The magnetization curve of a spin-½ Heisenberg strip with three sites, one triangle and two squares per cell

Each cell n ∈ ℤ has spins aₙ, bₙ and cₙ of length ½ (ħ = 1), and

H = H₀ − h Sᶻ_total, with H₀ = Σₙ [aₙ·bₙ + aₙ·cₙ + aₙ·aₙ₊₁ + bₙ·cₙ + bₙ·cₙ₊₁ + cₙ·aₙ₊₂].

Bound M, the ground state's Sᶻ per cell, for h ≥ 0.

Bounds on energies, M and h are rounded outwards (lower ones down, upper ones up). Widths come from the printed bounds.

Let e(h) be the ground-state energy per cell. At h = 2, the translates of

K = a₂·b₂ + a₂·c₂ + a₂·a₃ + 0.34 b₁·c₁ + 0.66 b₂·c₂ + b₁·c₂ + c₁·a₃ − 1.02 aᶻ₂ − 0.98 aᶻ₃ − 1.42 bᶻ₁ − 0.58 bᶻ₂ − 0.82 cᶻ₁ − 1.18 cᶻ₂

add up to H. The lowest sectors of K begin at −2.466 for total Sᶻ = 0 (20 states), −2.740 for 1 (15), −2.651 for 2 (6) and −1.5 for 3 (1). So e(2) ≥ −2.740.

Below, L ≤ e comes in the same way from clusters of up to ten spins, with the best added operator that cancels between translates. These are separate certificates, which are not printed, and L(2) = −2.394 improves on the bound from K. A matrix-product state with ⟨H₀⟩ ≤ ε and magnetization m (both rounded safely) gives e ≤ U = ε − hm, rounded up. Reversing all spins shows that M ≥ 0 for h > 0. A ground state at h is a trial state at h′, so (h′ − h)M ≤ U(h) − L(h′), and the best h′ on each side gives the last column. A cluster certificate proves M = 1.5 for h > 4.079.

h | ε | m | U | L | proved M
0 | −1.6448 | 0 | −1.6448 | −1.736 | within ±0.21
0.4 | −1.6232 | 0.0969 | −1.6619 | −1.746 | 0 to 0.35
0.8 | −1.5375 | 0.2391 | −1.7287 | −1.805 | 0 to 0.50
1.2 | −1.264 | 0.5 | −1.864 | −1.935 | 0.14 to 0.66
1.6 | −1.264 | 0.5 | −2.064 | −2.127 | 0.32 to 0.83
2 | −0.7682 | 0.7782 | −2.3246 | −2.394 | 0.49 to 0.99
2.4 | −0.4624 | 0.9176 | −2.6646 | −2.729 | 0.67 to 1.10
2.8 | −0.1429 | 1.0406 | −3.0565 | −3.114 | 0.82 to 1.21
3.2 | 0.1853 | 1.1501 | −3.495 | −3.538 | 0.95 to 1.29
3.6 | 0.5458 | 1.2561 | −3.9761 | −4.027 | 1.09 to 1.37
4 | 1.1141 | 1.4047 | −4.5047 | −4.521 | 1.20 to 1.49
4.4 | 1.5 | 1.5 | −5.1 | −5.1 | 1.5

The trial states stay at m ≈ 1/2 (1/3 of saturation) from h = 1.2 to 1.6, but with U − L up to 0.071 there, M is held only loosely. The trial state at h = 1.2 has, averaged over n, ⟨aᶻₙ⟩ = 0.064, ⟨bᶻₙ⟩ = 0.383, ⟨cᶻₙ⟩ = 0.053, ⟨aₙ·bₙ⟩ = −0.048, ⟨aₙ·cₙ⟩ = −0.280, ⟨aₙ·aₙ₊₁⟩ = −0.292, ⟨bₙ·cₙ⟩ = −0.155, ⟨bₙ·cₙ₊₁⟩ = −0.159 and ⟨cₙ·aₙ₊₂⟩ = −0.331.

At h = 1.6, the rows 0.8 and 2 give (−1.805 + 2.064)/0.8 ≤ M ≤ (−2.064 + 2.394)/0.4. That interval depends on the cluster (a run of sites in the order a₁, b₁, c₁, a₂, …) as follows. The row b₁…a₃ beats the −2.740 of K on the same cluster, because K has only simple weights and no other added operator.

best of up to three clusters of each length, by the sum of both L | L(0.8) | L(2) | M(1.6) | width, as a part of saturation | time
b₁…a₃ | −2.296 | −2.7 | 0 to 1.5 | 100% | 0.2 s
c₁…c₃ | −1.982 | −2.5 | 0.10 to 1.09 | 66% | 0.2 s
c₁…a₄ | −1.896 | −2.436 | 0.21 to 0.93 | 48% | 0.6 s
b₁…a₄ | −1.829 | −2.429 | 0.29 to 0.92 | 42% | 2 s
first table (up to 10 spins) | −1.805 | −2.394 | 0.32 to 0.83 | 34% | 11 s

The rounded table can't prove an exactly flat plateau, but it limits how wide one can be. A state of magnetization M has ⟨H₀⟩ ≥ L + hM for every row of the first table. To be a ground state it must lie at or below every trial energy, which is possible only between the fields listed here for chosen values of M.

M | ⟨H₀⟩ ≥ | lowest h | highest h
0 | −1.736 | 0 | (−1.5375 + 1.736)/0.2391 ≤ 0.84
1/2 | −1.327 | (−1.327 + 1.5375)/(0.5 − 0.2391) ≥ 0.80 | (−0.7682 + 1.327)/(0.7782 − 0.5) ≤ 2.01
1 | −0.314 | (−0.314 + 0.7682)/(1 − 0.7782) ≥ 2.04 | (0.1853 + 0.314)/(1.1501 − 1) ≤ 3.33